Weighted Anderson clusters for the spin-(½, ½, 1, 1) Heisenberg ladder with alternating rungs

Each cell n ∈ ℤ has spins aₙ, bₙ, cₙ and dₙ of lengths ½, ½, 1 and 1 (ħ = 1), and

H = Σₙ [aₙ·cₙ + bₙ·dₙ + cₙ·aₙ₊₁ + dₙ·bₙ₊₁ + 0.5 aₙ·bₙ − 1.5 cₙ·dₙ].

Bound the ground-state energy per cell, e, by sharing each coupling among its copies in a finite cluster, equally and then optimally.

Gaps come from the printed, rounded bounds.

If the translates of K add up to H, then e is at least K's lowest level. All bounds are verified and rounded outwards. On the consecutive sites c₁, d₁, a₂, b₂, c₂, d₂ (written c₁…d₂), equal shares give

K = a₂·c₂ + b₂·d₂ + c₁·a₂ + d₁·b₂ + (1/2) a₂·b₂ − (3/4) (c₁·d₁ + c₂·d₂).

The lowest sectors of K begin at −2.654 for total spin 0 (9 multiplets), −3.148 for 1 (21), −3.689 for 2 (21) and −4.2331 for 3 (13). So e ≥ −4.234.

On b₁…d₂, equal shares give

K = a₂·c₂ + (1/2) (b₁·d₁ + b₂·d₂ + a₂·b₂) + c₁·a₂ + d₁·b₂ − (3/4) (c₁·d₁ + c₂·d₂).

The lowest sectors of K begin at −3.254 for total spin ½ (30 multiplets), −3.791 for 3/2 (42), −4.273 for 5/2 (34) and −3.717 for 7/2 (18). So e ≥ −4.273.

The lowest multiplet has ⟨b₁·d₁⟩ = −0.83 and ⟨b₂·d₂⟩ = −0.56; ⟨c₁·d₁⟩ = 0.85 and ⟨c₂·d₂⟩ = 0.94. To first order, moving part of a positive coupling to a copy with a higher mean, or of a negative coupling to a copy with a lower mean, raises the level. Optimizing and rounding gives

K = a₂·c₂ + 0.15 b₁·d₁ + 0.85 b₂·d₂ + c₁·a₂ + d₁·b₂ + 0.5 a₂·b₂ − 0.85 c₁·d₁ − 0.65 c₂·d₂.

The lowest sectors of K begin at −3.146 for total spin ½, −3.686 for 3/2, −4.2234 for 5/2 and −4.057 for 7/2. So e ≥ −4.224.

Matrix-product states of bond dimension χ give e ≤ −3.689 (χ = 2), −4.042 (χ = 4), −4.053 (χ = 8) and −4.056 (χ = 16 to 48). For 10 of the 20 clusters tried, picked by their results, the table has the lower bound with equal shares, that level's total spin, and the bound with optimized shares. A gap is the distance to −4.056 as a fraction of |e| ≈ 4.056.

cluster | spins | states | equal shares | total spin | gap | optimized | gap | time
a₁…b₂ | 6 | 144 | −4.753 | 0 | 17% | −4.753 | 17% | 0.03 s
b₁…c₂ | 6 | 216 | −4.458 | 3/2 | 9.9% | −4.458 | 9.9% | 0.02 s
d₁…a₃ | 6 | 216 | −4.458 | 3/2 | 9.9% | −4.458 | 9.9% | 0.01 s
c₁…d₂ | 6 | 324 | −4.234 | 3 | 4.4% | −4.234 | 4.4% | 0.02 s
b₁…d₂ | 7 | 648 | −4.273 | 5/2 | 5.4% | −4.224 | 4.1% | 0.08 s
a₁…d₂ | 8 | 1296 | −4.318 | 2 | 6.5% | −4.191 | 3.3% | 0.1 s
a₁…a₃ | 9 | 2592 | −4.323 | 3/2 | 6.6% | −4.186 | 3.2% | 0.2 s
c₁…c₃ | 9 | 3888 | −4.248 | 3 | 4.7% | −4.166 | 2.7% | 0.3 s
c₁…d₃ | 10 | 11664 | −4.154 | 4 | 2.4% | −4.130 | 1.8% | 2 s
a₁…c₃ | 11 | 15552 | −4.261 | 2 | 5.1% | −4.145 | 2.2% | 2 s

So −4.130 ≤ e ≤ −4.056. The lower bound comes from the row c₁…d₃, whose shares are listed below. The cluster a₁…b₂, which cuts c₀·a₁, d₀·b₁ on the left and a₂·c₂, b₂·d₂ on the right, leaves an optimized gap of 0.697, which is 3.9 times the 0.178 of c₁…d₂, which cuts a₁·c₁, b₁·d₁ on the left and c₂·a₃, d₂·b₃ on the right. On a₁…a₃ optimizing gains 0.137. With the rest kept equal, reweighting aₙ·cₙ, bₙ·dₙ and cₙ·aₙ₊₁ alone recovers 97% of the unrounded gain; aₙ·bₙ alone, 2%; cₙ·dₙ alone, 12% (separate gains need not add up).

On c₁…d₃, the rounded shares below, listed from left to right, prove e ≥ −4.130. At the optimum, some state of the lowest level gives all copies of a term one mean. The means are uncertified.

term | copies' means at equal shares | new shares | common mean at the optimum | trial state
aₙ·cₙ | −0.69, −0.75 | 0.6, 0.4 | −0.714 | −0.698
bₙ·dₙ | −0.69, −0.75 | 0.6, 0.4 | −0.714 | −0.698
cₙ·aₙ₊₁ | −0.75, −0.69 | 0.4, 0.6 | −0.714 | −0.698
dₙ·bₙ₊₁ | −0.75, −0.69 | 0.4, 0.6 | −0.714 | −0.698
aₙ·bₙ | 0.18, 0.18 | 0.25, 0.25 | 0.186 | 0.206
cₙ·dₙ | 0.92, 0.87, 0.92 | −0.23, −1.04, −0.23 | 0.911 | 0.910

Periodic rings have the uncertified energies per cell −4.1194 for 2 cells (inside [−4.130, −4.056]) and −4.0683 for 3 (inside).

With coupling J on cₙ·dₙ, the cluster b₁…d₂ has these rounded best shares. The upper bounds use χ ≤ 16.

J | equal-share bound | shares of bₙ·dₙ | cₙ·dₙ | e ≥ | e ≤
−0.375 | −3.34301 | 0, 1 | −0.25, −0.125 | −3.262 | −3.110
−0.75 | −3.630 | 0.25, 0.75 | −0.5, −0.25 | −3.568 | −3.401
−2.25 | −4.958 | 0.25, 0.75 | −1.25, −1 | −4.917 | −4.754
−3 | −5.665 | 0.1, 0.9 | −1.6, −1.4 | −5.623 | −5.471